Is there a complete gap above band 1 of a centred rectangular lattice with plane group cm?

An atom in the infinite continuum has H = −∇² + V with

V = 2 cos x sin y − cos 2y + 2 sin 2y.

The coordinates are the phases bᵢ·r of the conventional cell's reciprocal basis, so ∇² = ∂x² + 0.5∂y², with energies in units of ħ²b₁²/2m. Reciprocal vectors G = (h, j) have integer entries with h + j even, and |G|² = h² + 0.5j². Bound Δ = min E₂(k) − max E₁(k), over the whole Brillouin zone of the primitive cell.

Bounds are rounded outwards (lower ones down, upper ones up), and squared distances are rounded up. Percentages and bounds on Δ come from the printed numbers, unless marked “before rounding” or “by slope”.

Term by term V ≥ −(2×1 + 1×1 + 2×1) = −5, and subdividing the cell proves V ≥ v = −3.44. Treated as separate oscillators (uncertified), the wells give Δ ≈ 1.6.

well at (in units of π) | per primitive cell | V | curvatures κ | quanta √(2κ) | lowest level
(0, 1.77) | 1 | −3.43 | 1.33, 4.88 | 1.63, 3.12 | −1.06

Symmetry and time reversal leave 1/4 of the zone, a quadrilateral with corners Γ = (0, 0), (0, 1), (3/4, 0) and (1/4, 1), where |k|² ≤ 9/16. Plane waves up to a cutoff give upper bounds. On the rest H(k) ≥ d(G) = (|G| − |k|max)² − 3.44. If every d exceeds 0.1, subtracting Σ V|G⟩⟨G|V/(d − 0.1) over them (Schur) gives a lower matrix, whose levels below 0.1 are lower bounds at every k. Where a coarse search puts the edges, the two matrices give:

G² up to | waves | least d | E₁ at (3/5, 0) | E₂ at (1/2, 1/2)
4 | 9 | (√5.5 − 0.750)² − 3.44 ≈ −0.9 | ≤ −1.079, no lower bound | ≤ −0.137, no lower bound
9.5 | 23 | (√12 − 0.750)² − 3.44 ≈ 3.9 | [−1.299, −1.281] | [−0.366, −0.344]
22 | 51 | (√24 − 0.750)² − 3.44 ≈ 13.8 | [−1.287108, −1.287087] | [−0.353075, −0.353051]

With 51 waves, the symmetry points and corners show that Δ ≤ −0.353 + 1.29 = 0.937:

k | levels for V = 0 | E₁ | E₂
Γ | 0, 3/2 (×4) | [−1.336, −1.335] | [0.045, 0.046]
(1/2, 1/2) | 3/8 (×2) | [−1.290, −1.289] | [−0.354, −0.353]
(0, 1) | 1/2 (×2) | [−1.303, −1.302] | [−0.005, −0.004]
(3/4, 0) | 9/16 (×3) | [−1.293, −1.292] | [−0.250, −0.249]

In between, use that H(k) − |k|² is affine in k. Cut the domain into six cells and freeze the lowest state of each centre. Its energy is at least E₁ and convex in k, so the corners prove E₁ ≤ −1.167:

corners | top Ritz value there
Γ, (0, 1), (1/8, 1/2) | −1.219, −1.167, −1.310
Γ, (3/8, 0), (1/2, 1/2) | −1.251, −1.282, −1.179
Γ, (1/2, 1/2), (1/8, 1/2) | −1.250, −1.180, −1.297
(1/8, 1/2), (0, 1), (1/4, 1) | −1.254, −1.274, −1.261
(1/8, 1/2), (1/2, 1/2), (1/4, 1) | −1.271, −1.228, −1.231
(3/8, 0), (3/4, 0), (1/2, 1/2) | −1.250, −1.225, −1.233

For E₂, cut the domain afresh, and in each cell add to the lower matrix a large multiple of the projector on the centre's lowest state. That has rank one, so the least eigenvalue μ is still at most E₂. For any point c, μ − |k − c|² is concave in k, so its least value at the corners bounds the whole cell. With rounded entries this gives E₂ ≥ −0.417:

corners | μ there | c | squared distance to c | least difference
Γ, (0, 1), (1/4, 1) | 0.039, −0.011, −0.274 | (0.19, 0.78) | 0.341, 0.061, 0.028 | −0.302
Γ, (1/4, 1/4), (1/8, 1/2) | 0.034, −0.228, −0.098 | (1/4, 1/4) | 0.094, 0, 0.047 | −0.228
Γ, (3/8, 0), (1/2, 1/2) | −0.019, −0.316, −0.413 | (0.48, 0.42) | 0.319, 0.100, 0.004 | −0.417
(1/8, 1/2), (1/2, 1/2), (1/4, 1) | −0.128, −0.394, −0.253 | (0.47, 0.56) | 0.121, 0.003, 0.146 | −0.399
(1/4, 1/4), (1/2, 1/2), (1/8, 1/2) | −0.221, −0.403, −0.119 | (1/2, 1/2) | 0.094, 0, 0.141 | −0.403
(3/8, 0), (3/4, 0), (1/2, 1/2) | −0.345, −0.301, −0.354 | (0.5, 0.23) | 0.043, 0.089, 0.037 | −0.391

Conversely, E₁ ≥ −1.28710 at about (0.594, 0.008), found by the bisection below, and E₂ ≤ −0.353051 at (1/2, 1/2), so Δ ≤ 0.934049. The slack is the distance to that, as a share of its size. Now bisect the worst cell repeatedly, each half keeping its parent's bound if that is better. Here the corner values and distances aren't rounded. For comparison, the last column uses only that √(E + 3.44) has slope at most 1 in k, with at least as many cells.

cells | max E₁ ≤ | min E₂ ≥ | Δ ≥ | slack | time | Δ ≥, by slope
2 + 2 | −1.036 | −0.548 | 0.488 | 48% | 10 ms | −2.088
6 + 6 | −1.167 | −0.416 | 0.751 | 20% | 40 ms | −1.121
24 + 24 | −1.260 | −0.360 | 0.900 | 3.6% | 0.2 s | −0.057
100 + 100 | −1.2855 | −0.3533 | 0.9322 | 0.20% | 0.7 s | 0.517
400 + 100 | −1.28707 | −0.35323 | 0.93384 | 0.022% | 1.5 s | 0.739

So 0.93384 ≤ Δ ≤ 0.934049, and the gap is complete. Before rounding, the cutoff's uncertainty in the two levels behind the upper bound makes up 21% of this interval. Discarding the cells whose bounds rule them out puts the minimum within 0.29 of (1/2, 1/2), up to symmetry. The oscillator estimate is about 1.7 times the gap.

The same proof at other depths gives:

V scaled by | max E₁ | min E₂ | Δ
0.25 | [0.208, 0.209] | [0.363, 0.364] | [0.154, 0.156]
0.5 | [−0.234, −0.232] | [0.191, 0.195] | [0.423, 0.429]
0.75 | [−0.739, −0.736] | [−0.055, −0.051] | [0.681, 0.688]
1 | [−1.28710, −1.28707] | [−0.35323, −0.353051] | [0.93384, 0.934049]